Order of two Bloch levels at M in a square lattice with plane group p4mm

A particle in the infinite continuum has H = −∇² + V, with

V = 0.4 C₁ + 0.6 C₂ − 0.1 C₃ − 0.3 C₄
C₁ = cos x + cos y
C₂ = cos x cos y
C₃ = cos 2x + cos 2y
C₄ = cos 2x cos y + cos x cos 2y

Lengths are in units of a/2π and energies of (2πħ/a)²/2m, for a square of side a. Reciprocal vectors G = (h, j) have integer entries, and |G|² = h² + j².

At Bloch vector k = (1/2, 1/2), sector A is even under (x, y) → (−y, −x), and odd under (−x, y). Sector B is even under (−x, y) and (−y, −x). Bound their lowest levels, E_A and E_B, and Δ = E_B − E_A.

Bounds are rounded outwards (lower ones down, upper ones up). Percentages, and bounds on Δ for this V, come from the printed numbers.

Term by term V ≥ −(0.4×2 + 0.6×1 + 0.1×2 + 0.3×2) = −2.2, and subdividing the cell proves V ≥ v = −0.857.

Sector A has symmetrized waves of kinetic energy 0.5, 2.5, 4.5, …, of which nine are needed.

function | kinetic energy t | mean square
f₁ = sin(x/2) sin(y/2) | 0.5 | 1/4
f₂ = sin(3x/2) sin(y/2) + sin(x/2) sin(3y/2) | 2.5 | 1/2
f₃ = sin(3x/2) sin(3y/2) | 4.5 | 1/4
f₄ = sin(5x/2) sin(y/2) + sin(x/2) sin(5y/2) | 6.5 | 1/2
f₅ = sin(5x/2) sin(3y/2) + sin(3x/2) sin(5y/2) | 8.5 | 1/2
f₆ = sin(7x/2) sin(y/2) + sin(x/2) sin(7y/2) | 12.5 | 1/2
f₇ = sin(5x/2) sin(5y/2) | 12.5 | 1/4
f₈ = sin(7x/2) sin(3y/2) + sin(3x/2) sin(7y/2) | 14.5 | 1/2
f₉ = sin(7x/2) sin(5y/2) + sin(5x/2) sin(7y/2) | 18.5 | 1/2

C₁f₁ = −f₁ + (1/2) f₂
C₂f₁ = (1/4) f₁ − (1/4) f₂ + (1/4) f₃
C₃f₁ = −(1/2) f₂ + (1/2) f₄
C₄f₁ = (1/4) f₂ − (1/2) f₃ − (1/4) f₄ + (1/4) f₅
Vf₁ = −0.25 f₁ + 0.025 f₂ + 0.3 f₃ + 0.025 f₄ − 0.075 f₅
C₁f₃ = (1/2) f₂ + (1/2) f₅
C₂f₃ = (1/4) f₁ + (1/4) f₄ + (1/4) f₇
C₃f₃ = −(1/2) f₂ + (1/2) f₈
C₄f₃ = −(1/2) f₁ − (1/4) f₄ + (1/4) f₆ + (1/4) f₉
Vf₃ = 0.3 f₁ + 0.25 f₂ + 0.225 f₄ + 0.2 f₅ − 0.075 f₆ + 0.15 f₇ − 0.05 f₈ − 0.075 f₉

So f₁ has energy θ = 0.5 − 0.25 = 0.25, and squared couplings (after normalization) w₂ = 0.025²×2 = 0.00125, w₃ = 0.3² = 0.09, w₄ = 0.025²×2 = 0.00125 and w₅ = 0.075²×2 = 0.01125. Orthogonal to f₁ and f₃, H ≥ t + v ≥ 2.5 − 0.857 = 1.643. So E = 0.2266 is a lower bound if the Schur complement of H − E on f₁ and f₃ is nonnegative. Each other function lowers that by at most the product of its couplings over t + v − E, which leaves 1/4 × [[a, b], [b, c]], with
a = 0.0234 − 0.00125/1.4164 − 0.00125/5.4164 − 0.01125/7.4164 ≥ 0.02076
c = 4.2734 − 0.125/1.4164 − 0.10125/5.4164 − 0.08/7.4164 − 0.03375/11.4164 − 0.005/13.4164 − 0.01125/17.4164 ≥ 4.15169
|b| = |0.3 − 0.0125/1.4164 − 0.01125/5.4164 + 0.03/7.4164| ≤ 0.29315
As a > 0 and ac ≥ b², E_A ≥ 0.2266. From above, f₁ + u f₃ has energy (0.25 + 0.6 u + 4.5 u²)/(1 + u²), and u = −0.07 gives E_A ≤ 0.2290.

Sector B starts at t = 0.5, 2.5, 4.5, …, of which eight are needed.

function | t | mean square
g₁ = cos(x/2) cos(y/2) | 0.5 | 1/4
g₂ = cos(3x/2) cos(y/2) + cos(x/2) cos(3y/2) | 2.5 | 1/2
g₃ = cos(3x/2) cos(3y/2) | 4.5 | 1/4
g₄ = cos(5x/2) cos(y/2) + cos(x/2) cos(5y/2) | 6.5 | 1/2
g₅ = cos(5x/2) cos(3y/2) + cos(3x/2) cos(5y/2) | 8.5 | 1/2
g₆ = cos(7x/2) cos(y/2) + cos(x/2) cos(7y/2) | 12.5 | 1/2
g₇ = cos(5x/2) cos(5y/2) | 12.5 | 1/4
g₈ = cos(7x/2) cos(3y/2) + cos(3x/2) cos(7y/2) | 14.5 | 1/2

C₁g₁ = g₁ + (1/2) g₂
C₂g₁ = (1/4) g₁ + (1/4) g₂ + (1/4) g₃
C₃g₁ = (1/2) g₂ + (1/2) g₄
C₄g₁ = (1/4) g₂ + (1/2) g₃ + (1/4) g₄ + (1/4) g₅
Vg₁ = 0.55 g₁ + 0.225 g₂ − 0.125 g₄ − 0.075 g₅
C₁g₂ = g₁ + (1/2) g₂ + g₃ + (1/2) g₄
C₂g₂ = (1/2) g₁ + (1/4) g₂ + (1/4) g₄ + (1/4) g₅
C₃g₂ = g₁ + g₃ + (1/2) g₅ + (1/2) g₆
C₄g₂ = (1/2) g₁ + (1/2) g₂ + (1/4) g₄ + (1/4) g₅ + (1/4) g₆ + (1/2) g₇ + (1/4) g₈
Vg₂ = 0.45 g₁ + 0.2 g₂ + 0.3 g₃ + 0.275 g₄ + 0.025 g₅ − 0.125 g₆ − 0.15 g₇ − 0.075 g₈

Here θ = 0.5 + 0.55 = 1.05, and w₂ = 0.225²×2 = 0.10125, w₄ = 0.125²×2 = 0.03125 and w₅ = 0.075²×2 = 0.01125. Keeping g₁ and g₂, with E = 0.977 below 4.5 − 0.857:
a = 0.073 − 0.03125/4.666 − 0.01125/6.666 ≥ 0.0646
c = 3.446 − 0.09/2.666 − 0.15125/4.666 − 0.00125/6.666 − 0.05375/10.666 − 0.01125/12.666 ≥ 3.3737
|b| = |0.45 + 0.06875/4.666 + 0.00375/6.666| ≤ 0.4653
As a > 0 and ac ≥ b², E_B ≥ 0.977. From above, g₁ + u g₂ has energy (1.05 + 0.9 u + 5.4 u²)/(1 + 2 u²), and u = −0.13 gives E_B ≤ 0.991.

So far 0.748 ≤ Δ ≤ 0.7644, which already puts A lower. Now let P project on a sector's n functions of least kinetic energy, listed above or not. Ritz's upper bound ignores the rest. Schur's lower bound keeps the couplings to them, but lowers V to −0.857 among them. Aronszajn's lowers W = V + 0.857 ≥ 0 to WP(PWP)⁻¹PW, and also bounds the second level, which Temple's inequality needs.

sector | n | Ritz (upper) | Schur | Aronszajn | Temple | (upper − best lower)/splitting | time
A | 1 | 0.250 | 0.221 | 0.222 | 0.175 | 3.7% | 4 ms
A | 3 | 0.2289 | 0.2266 | 0.2267 | 0.2217 | 0.29% | 3 ms
A | 7 | 0.2269290 | 0.2269204 | 0.2269206 | 0.2268698 | 0.0011% | 4 ms
B | 1 | 1.05 | 0.90 | 0.91 | 0.86 | 19% | 5 ms
B | 3 | 0.991 | 0.977 | 0.978 | 0.954 | 1.7% | 4 ms
B | 7 | 0.980014 | 0.979985 | 0.979985 | 0.979797 | 0.0039% | 3 ms
B | 16 | 0.97998694 | 0.97998693 | 0.97998693 | 0.97998693 | 1.3×10⁻⁶% | 3 ms

Hence 0.75305793 ≤ Δ ≤ 0.75306634, and A is lower. Among all the levels at this k (uncertified), E_A is band 1 and E_B is band 4.

First-order perturbation theory gives Δ = 0.8. Second order gives 0.25 − 0.00125/2 − 0.09/4 − 0.00125/6 − 0.01125/8 ≈ 0.2253 for A, which is provably too low, by about 0.22% of |Δ|. For B it gives 1.05 − 0.10125/2 − 0.03125/6 − 0.01125/8 ≈ 0.9928, which is provably too high, by about 1.7% of |Δ|.

By Hellmann–Feynman, ⟨C⟩ is a level's slope in that term's amplitude. The means in the converged states are uncertified, and the last column is proved.

term | mean in f₁ | in state A | in g₁ | in state B | Δ without the term
C₁ | −1 | −1.00 | 1 | 0.71 | [0.0455, 0.0456]
C₂ | 1/4 | 0.22 | 1/4 | 0.12 | [0.809, 0.810]
C₃ | 0 | 0.004 | 0 | −0.21 | [0.730, 0.731]
C₄ | 0 | 0.08 | 0 | −0.07 | [0.712, 0.713]